Shooting with a truncated series for a linear-plus-quadratic potential on the line

(a) A particle on the line has H = −d²/dx² + V with V = x² + |x|/2 (ħ²/2m = 1). E₀ is its lowest energy among odd states. Enclose E₀ with a few terms of a Taylor series.
(b) As in (a), with V = x² + 4|x|.

(a) Writing ψ = xf(|x|) makes f a radial function in 3 dimensions, with ∇²f = f″ + 2f′/x and weight x². Below, x stands for |x|.

Solve (H − E)Pφ = 0 by a series P = Σcₙxⁿ with c₀ = 1, and cut it off, leaving (H − E)Pφ = Rφ. If P > 0 and R ≥ 0, Barta's inequality gives E₀ ≥ E. If R ≤ 0 up to a first zero of P, then Pφ cut off there is a trial state, and E₀ ≤ E.

With E = 3 and φ = e^(−x), n(n + 1)cₙ = 2ncₙ₋₁ − 4cₙ₋₂ + (1/2)cₙ₋₃ + cₙ₋₄. So c₁ = 2/2 = 1, c₂ = (4 − 4)/6 = 0, c₃ = (−4 + 1/2)/12 = −7/24, c₄ = (−7/3 + 1/2 + 1)/20 = −1/24 and c₅ = (−5/12 + 7/6 + 1)/30 = 7/120. Stopping there,
  P = 7x⁵/120 − x⁴/24 − 7x³/24 + x + 1 = x(x − 2)²(7x²/120 + 23x/120 + 29/120) + x²/5 + x/30 + 1 > 0
  R = 7x⁷/120 − x⁶/80 − 131x⁵/240 + 173x⁴/240 = x⁴(x − 2)²(7x/120 + 569/3520) + (125/2112)x⁴(x − 28/25)² ≥ 0
so E₀ ≥ 3.

With E = 9/2 and φ = e^(−3x/2), n(n + 1)cₙ = 3ncₙ₋₁ − (27/4)cₙ₋₂ + (1/2)cₙ₋₃ + cₙ₋₄. So c₁ = 3/2, c₂ = (9 − 27/4)/6 = 3/8 and c₃ = (27/8 − 81/8 + 1/2)/12 = −25/48. Stopping there,
  P(3) = 1 + 9/2 + 27/8 − 225/16 < 0
  −R = 25x⁵/48 − 11x⁴/96 − 333x³/64 + 225x²/32 = (25/48)x³(x − 2)² + (63/32)x²(x − 1399/756)² + 83999x²/290304 ≥ 0 up to x = 3
so E₀ ≤ 9/2 = 4.5.

So 3.00 ≤ E₀ ≤ 4.50, a gap of 42% of the height above the bottom of the well. Numerically (uncertified) E₀ ≈ 3.551. On the same scale the lower bound misses it by 16%, and the upper by 27%.

(b) With E = 6 and φ = e^(−3x/2), n(n + 1)cₙ = 3ncₙ₋₁ − (33/4)cₙ₋₂ + 4cₙ₋₃ + cₙ₋₄. So c₁ = 3/2, c₂ = (9 − 33/4)/6 = 1/8, c₃ = (9/8 − 99/8 + 4)/12 = −29/48, c₄ = (−29/4 − 33/32 + 6 + 1)/20 = −41/640 and c₅ = (−123/128 + 319/64 + 1/2 + 3/2)/30 = 257/1280. Stopping there,
  P = 257x⁵/1280 − 41x⁴/640 − 29x³/48 + x²/8 + 3x/2 + 1 = (x − 2)²(257x³/1280 + 19x²/32 + 5x/8 + 1/4) + 93x⁴/640 + 329x³/960 > 0
  R = 257x⁷/1280 + 473x⁶/640 − 38659x⁵/15360 + 2843x⁴/1536 = (257/1280)x⁵(x − 1)² + (73/64)x⁴(x − 5/4)² + 2057x⁵/15360 + 211x⁴/3072 ≥ 0
so E₀ ≥ 6.

With E = 8 and φ = e^(−2x), n(n + 1)cₙ = 4ncₙ₋₁ − 12cₙ₋₂ + 4cₙ₋₃ + cₙ₋₄. So c₁ = 4/2 = 2, c₂ = (16 − 12)/6 = 2/3 and c₃ = (8 − 24 + 4)/12 = −1. Stopping there,
  P(3) = 1 + 6 + 6 − 27 < 0
  −R = x⁵ + 10x⁴/3 − 50x³/3 + 15x² = x²(x − 3/2)²(x + 19/3) + x³/12 + 3x²/4 ≥ 0 up to x = 3
so E₀ ≤ 8.

So 6.00 ≤ E₀ ≤ 8.00, a gap of 29% of the height above the bottom of the well. Numerically (uncertified) E₀ ≈ 6.884. On the same scale the lower bound misses it by 13%, and the upper by 16%.